Raising a lower bound with cutting planes, one fixed square at a time: 5 electrons in 5 orbitals of CH₃O···H···BeH with H1 1.36 Å from O and 1.40 Å from Be

The reacting complex CH₃O···H···BeH, with H1 1.36 Å from O and 1.40 Å from Be, in a straight line. Its heavy atoms lie in the xy plane. We keep 5 electrons in 5 atom-centred combinations of ROHF/6-31G orbitals of the doublet, and freeze the other 18. They are 1 = s(H1), 2 = p(O), 3 = sp(Be), 4 = pz(O), 5 = p(Be).

Let a_p and b_p remove an up and a down electron from orbital p, and E_pq = a_p†a_q + b_p†b_q. Then H = Σ h_pq E_pq + ½ Σ (pq|rs) (E_pq E_rs − δ_qr E_ps) is defined by these rounded integrals, with h_pq = h_qp and (pq|rs) = (qp|rs) = (rs|pq). Any others are set to zero. That can drop small repulsion integrals. With that and the rounding, this H is only a model of the active space. Energies are in millihartree.
h11 = −1888, h22 = −2644, h33 = −1245, h44 = −2583, h55 = −1024, h12 = 178, h13 = −334, h15 = 5, h23 = −3, h25 = −1, h35 = −4
(11|11) = 934, (11|22) = 410, (11|33) = 418, (11|44) = 364, (11|55) = 291, (22|22) = 819, (22|33) = 235, (22|44) = 713, (22|55) = 182, (33|33) = 452, (33|44) = 226, (33|55) = 359, (44|44) = 769, (44|55) = 177, (55|55) = 366
(12|12) = 8, (13|13) = 12, (14|14) = 2, (15|15) = 2, (24|24) = 42, (34|34) = 2, (35|35) = 54
(11|12) = −13, (11|13) = −21, (11|15) = 2, (11|23) = −4, (11|35) = −3, (22|12) = 23, (22|13) = −9, (22|23) = −11, (33|12) = −2, (33|13) = 14, (44|12) = 22, (44|13) = −6, (44|23) = −8, (55|12) = −2, (55|13) = 4, (55|35) = −3
(14|24) = 2, (15|35) = 2, (24|34) = −3

E₀ is the lowest energy of this finite-basis H for 5 electrons with total spin 1/2. ⟨H⟩ is linear in the moments γ_pq = ⟨E_pq⟩ and Γ(pq|rs) = ⟨E_pq E_rs⟩ − δ_qr γ_ps, the spin-free one- and two-electron reduced density matrices (RDMs). As H is real, we can take the state to be real, with γ_pq = γ_qp and Γ(pq|rs) = Γ(rs|pq) = Γ(qp|sr). Minimizing ⟨H⟩ over all values of the moments that meet a chosen set of necessary conditions is a semidefinite program, and gives a lower bound (the variational 2-RDM method, or bootstrap).

Our operators are the excitations E_pq, the triplet excitations M_pq = √6 b_p†a_q, the singlet pairs S_pq = b_q a_p + b_p a_q, the triplet pairs T_pq = √6 a_q a_p, the hole pairs S† and T†, and c_p = √2 a_p and c†. The square roots only clear fractions. Averaging a state over all directions of its spin leaves γ and Γ unchanged, so we always do so, for trial states too. Then γ and Γ determine the averages of our operators' products, through ⟨a_p†a_q⟩ = γ_pq/2, ⟨a_p†b_r†b_s a_q⟩ = [2Γ(pq|rs) + Γ(ps|rq)]/6 and ⟨a_p†a_r†a_s a_q⟩ = [Γ(pq|rs) − Γ(ps|rq)]/6, and the same with a and b exchanged.

The N-representability conditions that we impose are:
- Sum rules, two for the number of electrons and one for the total spin: Σ γ_pp = 5, Σ_r Γ(pq|rr) = 4γ_pq and Σ Γ(pq|qp) = −4.
- The square O†O has ⟨O†O⟩ ≥ 0 for every real combination O of the operators in a chosen basis, so that their moment matrix ⟨A†B⟩ is positive semidefinite. It has a block for each type of operator, and the constant 1 counts as type E. Complete blocks give the P (S, T), Q (S†, T†) and G (E, M) conditions.

For a cubic operator O, the three-body terms cancel in the anticommutator {O†, O} = O†O + OO†, which we take as its square. So ⟨{O†, O}⟩ ≥ 0 is one more condition on the same moments (Erdahl). Cubic operators in the basis get blocks of their own, with entries ⟨{A†, B}⟩. The blocks Ec and Ma hold the products E_pq c_r (spin 1/2) and M_pq a_r (spin 3/2), and if complete they give the T2 condition. Sc and Ta hold S_pq c_r (spin 1/2) and T_pq a_r (spin 3/2), and give T1. Not all are independent, as S_pq c_r + S_qr c_p + S_rp c_q = 0.

This H is small enough to diagonalize, so we do that first. To make a trial state, we take the main kets of the exact lowest state, and optimize and round their amplitudes. This trial state, which we don't normalize, gives an upper bound. In its kets, pq creates the singlet pair a_p†b_q† + a_q†b_p†, pp creates a_p†b_p†, and a lone p creates a_p†.
ψ = 200|11 44 2⟩ + 192|13 44 2⟩ + 176|33 44 2⟩ + 150|22 44 3⟩ + 123|22 44 1⟩ − 74|12 44 3⟩ + 61|11 44 3⟩ − 46|33 44 1⟩ − 12|44 55 2⟩ + 4|44 55 1⟩ − 3|11 22 3⟩ − 2|12 44 5⟩ + 2|22 33 1⟩ + |11 44 5⟩ + |25 44 3⟩
Its energy is U ≈ −7232.976, and its correlation energy, counted from the determinant of its most occupied natural orbitals, is 17.9. The orbitals hold 0.96, 1.14, 0.90, 2.00 and 0.00 electrons. By the gap we mean U minus the lower bound, and by a gain or loss a rise or fall of the lower bound. We also use E₀ to judge our progress and decide when to stop.

We start with every linear and quadratic operator in the basis. The bound is then −7235.187.

Instead of enlarging the basis, we now add cutting planes: single conditions ⟨{O†, O}⟩ ≥ 0, in which O has up to 5 terms with fixed coefficients. The most violated cut on a few operators is the lowest eigenvector of their moment matrix at the minimizer. We also try 1 − θ times that matrix plus θ times the trial state's, which favours an O that nearly annihilates ψ. The eigenvectors are scaled and rounded to integers.

If the square averages to −v at the minimizer and to s in ψ, then moving the minimizer a fraction v/(v + s) of the way to ψ satisfies the cut. So its gain has the ceiling gap × v/(v + s). At each step we search the cubic operators for small sets that give a violated cut, and shortlist up to ten by cheap estimates that use ψ. We make their cuts for θ = 0, 0.5, 0.8 and 0.95, and discard any that the minimizer satisfies. We try the rest by solving again, and keep the best. Those that we show or work through are picked afterwards: the winner, and a random sample that favours cuts from the same set. Choices are made before rounding, and ties or very near ties are broken arbitrarily. Gains, losses and computed bounds follow from the rounded gaps, so a very small gain or loss shows as zero. Moments, matrix entries, weights and other diagnostics are each rounded from unrounded values, so they can disagree in the last digits, or show as zero when small. Numbers are computed in floating point unless they are called proved. Proved bounds are rounded outwards, and the windows between them come from the printed numbers, as do percentages. By the minimizer we mean the optimal moments, taken near their analytic centre if they aren't unique.

The dual solution is a certificate: it writes ⟨H⟩ as the bound plus nonnegative terms, such as weighted squares. A term's slack is its value in ψ, so the slacks add up to the gap and show where the bound, or ψ, falls short. In a tight certificate, an operator's square can therefore have a large weight only if the operator nearly annihilates ψ. A certificate's split into squares isn't unique, so squares that we quote in different places can come from different splits.

Step 1. The gap is 2.211. We try 10 cuts, and show 4.
Terms with most slack, taking at most one from each block: the square of E33 + 0.66 E55 + 0.65 E11 − 1.51 + … with weight 270 has 0.8; the square of M13 + 0.68 M33 − 0.61 M11 − 0.61 M31 + … with weight 72 has 0.6.
The minimizer has Γ(12|31) = −0.345 (−0.330 in ψ; coefficient 0 in ⟨H⟩) and γ22 = 1.149 (1.140 in ψ). For A = S12c3, B = S22c1 and C = S33c1,
⟨{A†, A}⟩ = 4 − 2γ11 − 2γ22 − 2γ33 + 2Γ(11|22) + Γ(11|33) + 2Γ(12|21) + Γ(22|33) = 1.057
⟨{A†, B}⟩ = 2γ23 + 2Γ(12|31) − 2Γ(22|23) = −0.5453, ⟨{B†, B}⟩ = 8 − 4γ11 − 8γ22 + 4Γ(11|22) + 4Γ(22|22) = 0.3255
⟨{A†, C}⟩ = 2γ23 − 2Γ(11|23) − 2Γ(12|31) − 2Γ(23|33) = 0.5448, ⟨{B†, C}⟩ = 4Γ(23|23) = −0.2083, ⟨{C†, C}⟩ = 8 − 4γ11 − 8γ33 + 4Γ(11|33) + 4Γ(33|33) = 0.331
In ψ, these entries are 1.017; −0.5047, 0.3036; 0.5047, −0.1988, 0.3085.
θ | O | ⟨{O†, O}⟩ | in ψ | ceiling | gain
0 | A + B − C | −0.050 | 0.0079 | 1.91 | 0.087
0.95 | 4 M11a3 + 4 M31a3 − 3 M11a2 − 3 M31a2 | −0.59 | 0.83 | 0.92 | 0.093
0.95 | 17 M11a2 − 12 M32a3 − 7 M21a3 + 7 M22a3 | −12 | 2.2 | 1.87 | 0.452
0 | S34c5 − S45c3 | −0.019 | 0.0003 | 2.18 | 0.100
We keep the square of 17 M11a2 − 12 M32a3 − 7 M21a3 + 7 M22a3.

Step 2. The gap is 1.759. We try 8 cuts, and show 6.
The minimizer has γ22 = 1.145 (1.140 in ψ) and Γ(12|31) = −0.342 (−0.330 in ψ; coefficient 0 in ⟨H⟩). For A = S22c1, B = S12c3 and C = S33c2,
⟨{A†, A}⟩ = 8 − 4γ11 − 8γ22 + 4Γ(11|22) + 4Γ(22|22) = 0.31863
⟨{A†, B}⟩ = 2γ23 + 2Γ(12|31) − 2Γ(22|23) = −0.53396, ⟨{B†, B}⟩ = 4 − 2γ11 − 2γ22 − 2γ33 + 2Γ(11|22) + Γ(11|33) + 2Γ(12|21) + Γ(22|33) = 1.035
⟨{A†, C}⟩ = −4Γ(13|23) = 0.2361, ⟨{B†, C}⟩ = 2γ13 − 2Γ(12|23) − 2Γ(13|22) − 2Γ(13|33) = 0.069, ⟨{C†, C}⟩ = 8 − 4γ22 − 8γ33 + 4Γ(22|33) + 4Γ(33|33) = 1.221
In ψ, these entries are 0.3036; −0.50465, 1.017; 0.2187, 0.0716, 1.25.
θ | O | ⟨{O†, O}⟩ | in ψ | ceiling | gain
0 | 9A + 5B − 2C | −1.4 | 0.29 | 1.46 | 0.194
0.5 | 10A + 5B − 2C | −1.6 | 0.14 | 1.62 | 0.194
0.95 | 25A + 13B − 5C | −10 | 0.9 | 1.61 | 0.204
0 | 5 S12c3 + 4 S22c1 − 4 S33c1 − 3 S23c1 | −1.4 | 0.18 | 1.56 | 0.436
0 | S12c3 + S22c1 − S33c1 | −0.051 | 0.0079 | 1.52 | 0.372
0.8 | 4 S22c1 − 4 S33c1 − 3 S13c2 | −0.31 | 0.12 | 1.27 | 0.068
We keep the square of 5 S12c3 + 4 S22c1 − 4 S33c1 − 3 S23c1.

Step 3. The gap is 1.323. We try 24 cuts, and show 7.
Slack in each block or other part of the certificate, leaving out any that rounds to zero: E 0.32, M 0.13, S 0.17, S† 0.32, T 0.02, cuts 0.36.
Terms with most slack: the square of M11a2 − 0.71 M32a3 − 0.41 M21a3 + 0.41 M22a3 with weight 35 has 0.27; the square of E33 + 0.99 E11 + 0.79 E55 − 1.87 + … with weight 140 has 0.26.
The minimizer has γ55 = 0.006 (0.001 in ψ). For A = S55c4, B = S13c4 and C = S22c4,
⟨{A†, A}⟩ = 8 − 4γ44 − 8γ55 + 4Γ(44|55) + 4Γ(55|55) = 0.0072
⟨{A†, B}⟩ = 4Γ(15|35) = −0.1498, ⟨{B†, B}⟩ = 4 − 2γ11 − 2γ33 − 2γ44 + 2Γ(11|33) + Γ(11|44) + 2Γ(13|31) + Γ(33|44) = 1.89
⟨{A†, C}⟩ = 4Γ(25|25) = 0.046, ⟨{B†, C}⟩ = 4Γ(12|32) = −0.02, ⟨{C†, C}⟩ = 8 − 8γ22 − 4γ44 + 4Γ(22|22) + 4Γ(22|44) = 1.36
In ψ, these entries are 0.00608; −0.101, 1.89; 0.017, −0.01, 1.32.
θ | O | ⟨{O†, O}⟩ | in ψ | ceiling | gain
0 | 23A + 2B − C | −3.1 | 2.1 | 0.79 | 0.021
0.5 | 30A + 2B − C | −5.3 | 1.3 | 1.06 | 0.022
0.8 | 40A + 2B − C | −7.1 | 1.1 | 1.15 | 0.014
0.8 | 17 M12a3 + 17 M21a3 − 16 M31a2 − 7 M22a3 − 5 M11a3 | −1.5 | 1.1 | 0.76 | 0.021
0.5 | 14 S22c1 + 7 S12c3 − 3 S11c2 | −2.0 | 0.40 | 1.10 | 0.045
0 | 10 S22c1 + 5 S12c3 − 2 S33c2 | −0.66 | 0.14 | 1.09 | 0.032
0 | 9 S55c4 + S33c4 | −0.46 | 0.20 | 0.92 | 0.021
We keep the square of 14 S22c1 + 7 S12c3 − 3 S11c2.

Step 4. The gap is 1.278. We try 17 cuts, and show 7.
The minimizer has Γ(12|21) = −0.223 (−0.231 in ψ; coefficient 8 in ⟨H⟩, counting every term with this moment) and Γ(12|31) = −0.335 (−0.330 in ψ; coefficient 0 in ⟨H⟩). For A = M11a2, B = M32a3, C = M22a3 and D = M21a2,
⟨{A†, A}⟩ = 3γ11 − 3Γ(11|11) − Γ(11|22) − 2Γ(12|21) = 1.192065
⟨{A†, B}⟩ = Γ(11|33) + 2Γ(13|31) = 1.342404, ⟨{B†, B}⟩ = 3γ33 − Γ(22|33) − 2Γ(23|32) − 3Γ(33|33) = 2.22095
⟨{A†, C}⟩ = Γ(11|23) + 2Γ(12|31) = −0.60187, ⟨{B†, C}⟩ = 3γ23 − 3Γ(22|23) − 3Γ(23|33) = 0.50664, ⟨{C†, C}⟩ = 3γ22 − 3Γ(22|22) − Γ(22|33) − 2Γ(23|32) = 2.7883
⟨{A†, D}⟩ = 3γ12 − 3Γ(11|12) − 3Γ(12|22) = 0.22307, ⟨{B†, D}⟩ = Γ(12|33) + 2Γ(13|32) = −0.2248, ⟨{C†, D}⟩ = 2Γ(12|23) + Γ(13|22) = −0.02004, ⟨{D†, D}⟩ = 3γ22 − Γ(11|22) − 2Γ(12|21) − 3Γ(22|22) = 1.8754
In ψ, these entries are 1.19874; 1.34564, 2.2099; −0.5922, 0.5085, 2.801; 0.2168, −0.2251, −0.0234, 1.908.
θ | O | ⟨{O†, O}⟩ | in ψ | ceiling | gain
0 | 20A − 14B + 7C − 4D | −0.55 | 2.8 | 0.210 | 0.024
0.5 | 30A − 21B + 10C − 6D | −1.2 | 5.9 | 0.216 | 0.036
0.8 | 27A − 19B + 9C − 5D | −0.71 | 4.7 | 0.168 | 0.021
0.95 | 21A − 15B + 7C − 4D | −0.34 | 2.9 | 0.134 | 0.013
0 | 40 M11a2 − 30 M32a3 + 15 M22a3 − 8 M21a2 + 6 M11a3 | −4.4 | 9.1 | 0.42 | 0.082
0 | 17 S33c1 − 12 S11c3 + 6 S22c3 − 4 S12c3 − S55c3 | −2.7 | 1.4 | 0.84 | 0.078
0.95 | 24 S11c3 − 21 S33c1 − 16 S22c3 + S55c3 | −4.4 | 1.4 | 0.97 | 0.033
We keep the square of 40 M11a2 − 30 M32a3 + 15 M22a3 − 8 M21a2 + 6 M11a3.

Step 5. The gap is 1.196. We try 17 cuts, and show 6.
The minimizer has Γ(11|11) = 0.379 (0.384 in ψ) and Γ(11|13) = 0.4112 (0.4146 in ψ; coefficient −42 in ⟨H⟩). For A = S11c3, B = S33c1, C = S33c2 and D = S55c1,
⟨{A†, A}⟩ = 8 − 8γ11 − 4γ33 + 4Γ(11|11) + 4Γ(11|33) = 0.46703
⟨{A†, B}⟩ = 4γ13 − 4Γ(11|13) − 4Γ(13|33) = 0.28677, ⟨{B†, B}⟩ = 8 − 4γ11 − 8γ33 + 4Γ(11|33) + 4Γ(33|33) = 0.3212
⟨{A†, C}⟩ = −4Γ(12|13) = 0.71456, ⟨{B†, C}⟩ = −4γ12 + 4Γ(12|33) = 0.30302, ⟨{C†, C}⟩ = 8 − 4γ22 − 8γ33 + 4Γ(22|33) + 4Γ(33|33) = 1.2416
⟨{A†, D}⟩ = −4Γ(15|35) = 0.1468, ⟨{B†, D}⟩ = 4Γ(35|35) = −0.120, ⟨{C†, D}⟩ = 0, ⟨{D†, D}⟩ = 8 − 4γ11 − 8γ55 + 4Γ(11|55) + 4Γ(55|55) = 4.17
In ψ, these entries are 0.46583; 0.2747, 0.3085; 0.71556, 0.2908, 1.250; 0.101, −0.081, 0, 4.17.
θ | O | ⟨{O†, O}⟩ | in ψ | ceiling | gain
0 | 22A − 10B − 10C − D | −2.3 | 1.9 | 0.65 | 0.026
0.5 | 24A − 11B − 11C − D | −2.8 | 2.0 | 0.70 | 0.025
0.8 | 26A − 12B − 12C − D | −3.1 | 2.1 | 0.71 | 0.023
0 | 16 S11c3 − 14 S33c1 − 6 S33c2 + 3 S12c3 − S55c1 | −2.0 | 1.6 | 0.66 | 0.023
0.5 | 17 S12c3 + 15 S22c1 − 15 S33c1 − 6 S23c1 − S35c1 | −1.6 | 2.6 | 0.46 | 0.038
0.5 | 29 S22c1 + 28 S12c3 − 28 S33c1 − S35c1 | −2.4 | 6.7 | 0.32 | 0.005
We keep the square of 17 S12c3 + 15 S22c1 − 15 S33c1 − 6 S23c1 − S35c1. To see why S33c1 and S12c3 go together, note that S33c1|33 44 1⟩ = −2 S12c3|13 44 2⟩. These kets have amplitudes −46 and 192 in ψ, so they cancel in S33c1 − 0.48 S12c3. Its square averages to 0.058 in ψ, against 0.31 for S33c1 alone.

Step 6. The gap is 1.158. We try 18 cuts, and show 6.
For A = S22c1, B = S12c3, C = S23c1, D = S11c2 and F = S44c3,
⟨{A†, A}⟩ = 8 − 4γ11 − 8γ22 + 4Γ(11|22) + 4Γ(22|22) = 0.31536
⟨{A†, B}⟩ = 2γ23 + 2Γ(12|31) − 2Γ(22|23) = −0.51303, ⟨{B†, B}⟩ = 4 − 2γ11 − 2γ22 − 2γ33 + 2Γ(11|22) + Γ(11|33) + 2Γ(12|21) + Γ(22|33) = 1.0200
⟨{A†, C}⟩ = −4γ23 + 2Γ(11|23) + 4Γ(22|23) = −0.1732, ⟨{B†, C}⟩ = −2 + γ11 + γ22 + γ33 − Γ(11|22) − Γ(12|21) + Γ(13|31) − Γ(22|33) − Γ(23|32) = 0.3505, ⟨{C†, C}⟩ = 4 − 2γ11 − 2γ22 − 2γ33 + Γ(11|22) + Γ(11|33) + 2Γ(22|33) + 2Γ(23|32) = 0.1256
⟨{A†, D}⟩ = 4γ12 − 4Γ(11|12) − 4Γ(12|22) = 0.3003, ⟨{B†, D}⟩ = 2γ13 − 2Γ(11|13) + 2Γ(12|23) = −0.0680, ⟨{C†, D}⟩ = 2γ13 − 2Γ(11|13) − 2Γ(12|23) − 2Γ(13|22) = −0.0276, ⟨{D†, D}⟩ = 8 − 8γ11 − 4γ22 + 4Γ(11|11) + 4Γ(11|22) = 1.236
⟨{A†, F}⟩ = 0, ⟨{B†, F}⟩ = 4Γ(14|24) = −0.085, ⟨{C†, F}⟩ = −2Γ(14|24) = 0.042, ⟨{D†, F}⟩ = 0, ⟨{F†, F}⟩ = 8 − 4γ33 − 8γ44 + 4Γ(33|44) + 4Γ(44|44) = 3.60
In ψ, these entries are 0.30358; −0.50465, 1.01694; −0.17514, 0.35153, 0.12385; 0.28905, −0.0717, −0.0249, 1.2496; 0, −0.024, 0.012, 0, 3.61.
θ | O | ⟨{O†, O}⟩ | in ψ | ceiling | gain
0 | 31A + 22B − 20C − 7D + F | −4.8 | 5.9 | 0.52 | 0.018
0.5 | 40A + 27B − 22C − 8D + F | −7.0 | 6.6 | 0.60 | 0.017
0.8 | 10A + 6B − 3C − 2D | −0.17 | 0.24 | 0.48 | 0.005
0 | 9 S22c1 + 6 S12c3 − 5 S23c1 − 2 S11c2 | −0.23 | 0.28 | 0.52 | 0.008
0.5 | 27 S11c3 − 24 S33c1 − 18 S22c3 − 2 S55c1 + S55c2 | −8.2 | 2.4 | 0.90 | 0.050
0.5 | 17 S11c3 − 15 S33c1 − 11 S22c3 + S55c3 | −2.8 | 1.1 | 0.83 | 0.040
We keep the square of 27 S11c3 − 24 S33c1 − 18 S22c3 − 2 S55c1 + S55c2.

Step 7. The gap is 1.108. We try 17 cuts, and show 8.
The minimizer has γ22 = 1.145 (1.140 in ψ). For A = S22c1, B = S12c3, C = S22c3 and D = S23c1,
⟨{A†, A}⟩ = 8 − 4γ11 − 8γ22 + 4Γ(11|22) + 4Γ(22|22) = 0.3185
⟨{A†, B}⟩ = 2γ23 + 2Γ(12|31) − 2Γ(22|23) = −0.5166, ⟨{B†, B}⟩ = 4 − 2γ11 − 2γ22 − 2γ33 + 2Γ(11|22) + Γ(11|33) + 2Γ(12|21) + Γ(22|33) = 1.0253
⟨{A†, C}⟩ = −4γ13 + 4Γ(13|22) = 0.2938, ⟨{B†, C}⟩ = −4γ12 + 4Γ(12|22) + 2Γ(12|33) = −0.2646, ⟨{C†, C}⟩ = 8 − 8γ22 − 4γ33 + 4Γ(22|22) + 4Γ(22|33) = 0.479
⟨{A†, D}⟩ = −4γ23 + 2Γ(11|23) + 4Γ(22|23) = −0.1695, ⟨{B†, D}⟩ = −2 + γ11 + γ22 + γ33 − Γ(11|22) − Γ(12|21) + Γ(13|31) − Γ(22|33) − Γ(23|32) = 0.3466, ⟨{C†, D}⟩ = 2γ12 − 2Γ(12|22) + 2Γ(13|32) = −0.0907, ⟨{D†, D}⟩ = 4 − 2γ11 − 2γ22 − 2γ33 + Γ(11|22) + Γ(11|33) + 2Γ(22|33) + 2Γ(23|32) = 0.124
In ψ, these entries are 0.30358; −0.50465, 1.017; 0.2749, −0.2648, 0.4615; −0.17514, 0.3515, −0.0927, 0.1239.
θ | O | ⟨{O†, O}⟩ | in ψ | ceiling | gain
0 | 13A + 7B − 5C − 5D | −1.3 | 0.25 | 0.93 | 0.027
0.5 | 10A + 5B − 4C − 3D | −0.72 | 0.16 | 0.91 | 0.024
0.8 | 19A + 9B − 7C − 4D | −2.3 | 0.34 | 0.97 | 0.021
0.95 | 19A + 8B − 7C − D | −1.7 | 0.27 | 0.96 | 0.015
0.95 | 29 M11a2 − 22 M32a3 + 11 M22a3 − 6 M21a2 + 4 M11a3 | −0.072 | 4.9 | 0.016 | 0.001
0.8 | 15 S22c1 + 9 S12c3 − 5 S23c1 − 3 S11c2 | −0.70 | 0.51 | 0.64 | 0.007
0.8 | 10 S22c1 + 6 S12c3 − 4 S23c1 − 3 S11c2 + S33c2 | −0.47 | 0.28 | 0.69 | 0.010
0 | 2 S34c5 + S14c5 | −0.0076 | 0.00040 | 1.05 | 0.002
We keep the square of 13 S22c1 + 7 S12c3 − 5 S22c3 − 5 S23c1.

Step 8. The gap is 1.081. We try 12 cuts, and show 5.
The minimizer has Γ(33|44) = 1.795 (1.805 in ψ) and γ55 = 0.0044 (0.0015 in ψ). For A = S34c5, B = S14c5 and C = S35c4,
⟨{A†, A}⟩ = 4 − 2γ33 − 2γ44 − 2γ55 + 2Γ(33|44) + Γ(33|55) + 2Γ(34|43) + Γ(44|55) = −0.0007
⟨{A†, B}⟩ = −2γ13 + 2Γ(13|44) + Γ(13|55) + 2Γ(14|43) = −0.0018, ⟨{B†, B}⟩ = 4 − 2γ11 − 2γ44 − 2γ55 + 2Γ(11|44) + Γ(11|55) + 2Γ(14|41) + Γ(44|55) = 0.003
⟨{A†, C}⟩ = −2 + γ33 + γ44 + γ55 − Γ(33|44) − Γ(33|55) − Γ(34|43) − Γ(35|53) + Γ(45|54) = 0.0027, ⟨{B†, C}⟩ = γ13 − Γ(13|44) − Γ(13|55) − Γ(14|43) − Γ(15|53) = 0.001, ⟨{C†, C}⟩ = 4 − 2γ33 − 2γ44 − 2γ55 + Γ(33|44) + 2Γ(33|55) + 2Γ(35|53) + Γ(44|55) = 0.003
In ψ, these entries are 0.0001; 0.0000, 0.0002; 0.0000, 0.000, 0.000.
θ | O | ⟨{O†, O}⟩ | in ψ | ceiling | gain
0 | 2A + B − C | −0.017 | 0.0006 | 1.04 | 0.001
0 | 23 M21a3 + 22 M12a3 − 22 M31a2 − 9 M22a3 − 3 M11a2 | −2.6 | 2.3 | 0.57 | 0.015
0 | 36 S11c5 − 28 S33c5 − 26 S12c5 − 19 S22c5 − S33c2 | −3.4 | 5.7 | 0.40 | 0.003
0 | 2 S34c5 − S35c4 | −0.011 | 0.0006 | 1.03 | 0.001
0.5 | 3 S35c4 + 2 S45c3 | −0.011 | 0.0006 | 1.03 | 0.001
We keep the square of 23 M21a3 + 22 M12a3 − 22 M31a2 − 9 M22a3 − 3 M11a2.

Step 9. The gap is 1.066. We try 13 cuts, and show 5.
The minimizer has Γ(33|44) = 1.796 (1.805 in ψ) and γ55 = 0.0047 (0.0015 in ψ). For A = S34c5 and B = S14c5,
⟨{A†, A}⟩ = 4 − 2γ33 − 2γ44 − 2γ55 + 2Γ(33|44) + Γ(33|55) + 2Γ(34|43) + Γ(44|55) = −0.0006
⟨{A†, B}⟩ = −2γ13 + 2Γ(13|44) + Γ(13|55) + 2Γ(14|43) = −0.0027, ⟨{B†, B}⟩ = 4 − 2γ11 − 2γ44 − 2γ55 + 2Γ(11|44) + Γ(11|55) + 2Γ(14|41) + Γ(44|55) = 0.003
In ψ, these entries are 0.0001; 0.0000, 0.000.
θ | O | ⟨{O†, O}⟩ | in ψ | ceiling | gain
0 | 2A + B | −0.010 | 0.0004 | 1.03 | 0.001
0.5 | 40 S11c3 − 23 S33c1 − 18 S11c2 − 2 S55c1 | −5.4 | 4.9 | 0.56 | 0.032
0.95 | 30 S33c1 − 12 S12c3 − 11 S11c3 − S55c3 | −1.5 | 2.9 | 0.36 | 0.004
0.8 | 2 S34c5 + S14c5 − S35c4 | −0.022 | 0.0006 | 1.04 | 0.002
0.95 | 2 S34c5 − S15c4 − S35c4 | −0.014 | 0.0006 | 1.02 | 0.002
We keep the square of 40 S11c3 − 23 S33c1 − 18 S11c2 − 2 S55c1.

Step 10. The gap is 1.034. We try 15 cuts, and show 7.
The minimizer has γ55 = 0.0048 (0.0015 in ψ) and Γ(11|11) = 0.3807 (0.3841 in ψ). For A = S11c5, B = S23c5, C = S33c5 and D = S12c5,
⟨{A†, A}⟩ = 8 − 8γ11 − 4γ55 + 4Γ(11|11) + 4Γ(11|55) = 1.86885
⟨{A†, B}⟩ = 4Γ(12|13) = −0.71349, ⟨{B†, B}⟩ = 4 − 2γ22 − 2γ33 − 2γ55 + 2Γ(22|33) + Γ(22|55) + 2Γ(23|32) + Γ(33|55) = 0.4996
⟨{A†, C}⟩ = 4Γ(13|13) = 1.2292, ⟨{B†, C}⟩ = −4γ23 + 4Γ(23|33) + 2Γ(23|55) = 0.03785, ⟨{C†, C}⟩ = 8 − 8γ33 − 4γ55 + 4Γ(33|33) + 4Γ(33|55) = 1.9352
⟨{A†, D}⟩ = −4γ12 + 4Γ(11|12) + 2Γ(12|55) = 1.03318, ⟨{B†, D}⟩ = −2γ13 + 2Γ(12|23) + 2Γ(13|22) + Γ(13|55) = −0.7996, ⟨{C†, D}⟩ = 4Γ(13|23) = −0.2342, ⟨{D†, D}⟩ = 4 − 2γ11 − 2γ22 − 2γ55 + 2Γ(11|22) + Γ(11|55) + 2Γ(12|21) + Γ(22|55) = 1.3126
In ψ, these entries are 1.878694; −0.715557, 0.50633; 1.236595, 0.040646, 1.93687; 1.0380, −0.80423, −0.21865, 1.30606.
θ | O | ⟨{O†, O}⟩ | in ψ | ceiling | gain
0 | 20A + 15B − 14C − 9D | −1.8 | 0.28 | 0.89 | 0.010
0.5 | 20A + 17B − 14C − 8D | −1.9 | 0.21 | 0.93 | 0.009
0.8 | 36A + 34B − 25C − 12D | −6.2 | 0.30 | 0.99 | 0.008
0.95 | 37B + 36A − 25C − 10D | −5.9 | 0.24 | 0.99 | 0.007
0.5 | 20 M54a5 − 3 M34a5 − M51a4 + M53a4 | −0.89 | 0.24 | 0.81 | 0.001
0.8 | 22 S23c5 + 15 S11c5 − 10 S33c5 | −0.49 | 0.33 | 0.62 | 0.001
0 | 25 S12c3 + 19 S22c1 − 19 S23c1 − 18 S33c1 + S44c3 | −2.6 | 6.5 | 0.30 | 0.006
We keep the square of 20 S11c5 + 15 S23c5 − 14 S33c5 − 9 S12c5. Note that (S11c5)†|33 44 2⟩ = (S33c5)†|11 44 2⟩. These kets have amplitudes 176 and 200 in ψ, so they cancel in the adjoint of S11c5 − 0.88 S33c5. Its square averages to 1.2 in ψ, against 1.9 for S11c5 alone.

Step 11. The gap is 1.024. We try 13 cuts, and show 6.
The minimizer has γ55 = 0.0048 (0.0015 in ψ). For A = S34c5, B = S14c5 and C = S35c4,
⟨{A†, A}⟩ = 4 − 2γ33 − 2γ44 − 2γ55 + 2Γ(33|44) + Γ(33|55) + 2Γ(34|43) + Γ(44|55) = −0.0009
⟨{A†, B}⟩ = −2γ13 + 2Γ(13|44) + Γ(13|55) + 2Γ(14|43) = −0.0015, ⟨{B†, B}⟩ = 4 − 2γ11 − 2γ44 − 2γ55 + 2Γ(11|44) + Γ(11|55) + 2Γ(14|41) + Γ(44|55) = 0.003
⟨{A†, C}⟩ = −2 + γ33 + γ44 + γ55 − Γ(33|44) − Γ(33|55) − Γ(34|43) − Γ(35|53) + Γ(45|54) = 0.0025, ⟨{B†, C}⟩ = γ13 − Γ(13|44) − Γ(13|55) − Γ(14|43) − Γ(15|53) = 0.001, ⟨{C†, C}⟩ = 4 − 2γ33 − 2γ44 − 2γ55 + Γ(33|44) + 2Γ(33|55) + 2Γ(35|53) + Γ(44|55) = 0.002
In ψ, these entries are 0.0001; 0.0000, 0.0002; 0.0000, 0.000, 0.000.
θ | O | ⟨{O†, O}⟩ | in ψ | ceiling | gain
0 | 2A + B − C | −0.017 | 0.0006 | 0.99 | 0.001
0.5 | 39 M11a2 − 29 M32a3 − 16 M31a2 + 15 M12a3 + 11 M22a3 | −5.6 | 8.7 | 0.40 | 0.006
0.95 | 24 S11c3 − 22 S33c1 − 9 S33c2 − 4 S13c2 − S55c1 | −0.61 | 2.2 | 0.222 | 0.000
0.5 | 40 S22c1 + 26 S12c3 − 16 S23c1 − 8 S33c2 − S35c1 | −2.7 | 4.1 | 0.41 | 0.001
0.95 | 2 S34c5 − S35c4 | −0.012 | 0.0006 | 0.98 | 0.001
0.5 | 4 S34c5 + S45c3 | −0.021 | 0.0011 | 0.97 | 0.001
We keep the square of 39 M11a2 − 29 M32a3 − 16 M31a2 + 15 M12a3 + 11 M22a3.

With 11 cuts, the bound is −7233.994 and the gap is 1.018. We stop here, because our limited search finds no candidate that gains much, though a wider one might. These are the cuts' weights in the final certificate, and what each is now worth:
step | gain when added | weight now | loss if removed now
1 | 0.452 | 0 | 0.000
2 | 0.436 | 0 | 0.000
3 | 0.045 | 0.001 | 0.000
4 | 0.082 | 0.011 | 0.020
5 | 0.038 | 0.037 | 0.054
6 | 0.050 | 0.0071 | 0.014
7 | 0.027 | 0.040 | 0.025
8 | 0.015 | 0.013 | 0.017
9 | 0.032 | 0.012 | 0.045
10 | 0.010 | 0.013 | 0.016
11 | 0.006 | 0.0027 | 0.006
Putting the cuts' terms into the basis instead (22 more operators), so that the solver can choose the coefficients, leaves a gap of 0.739.

Completing every cubic block would leave a gap of 0.163.

The sum-of-squares certificate for the conditions that we chose, rounded to rational numbers and verified in exact arithmetic, proves E₀ ≥ −7233.994.

With the trial state, we have proved −7233.994 ≤ E₀ ≤ −7232.976, a window of 1.018, or 5.7% of ψ's correlation energy. Our earlier diagonalization gave E₀ ≈ −7233.018, so the lower bound is off by 0.976 and the upper by 0.042.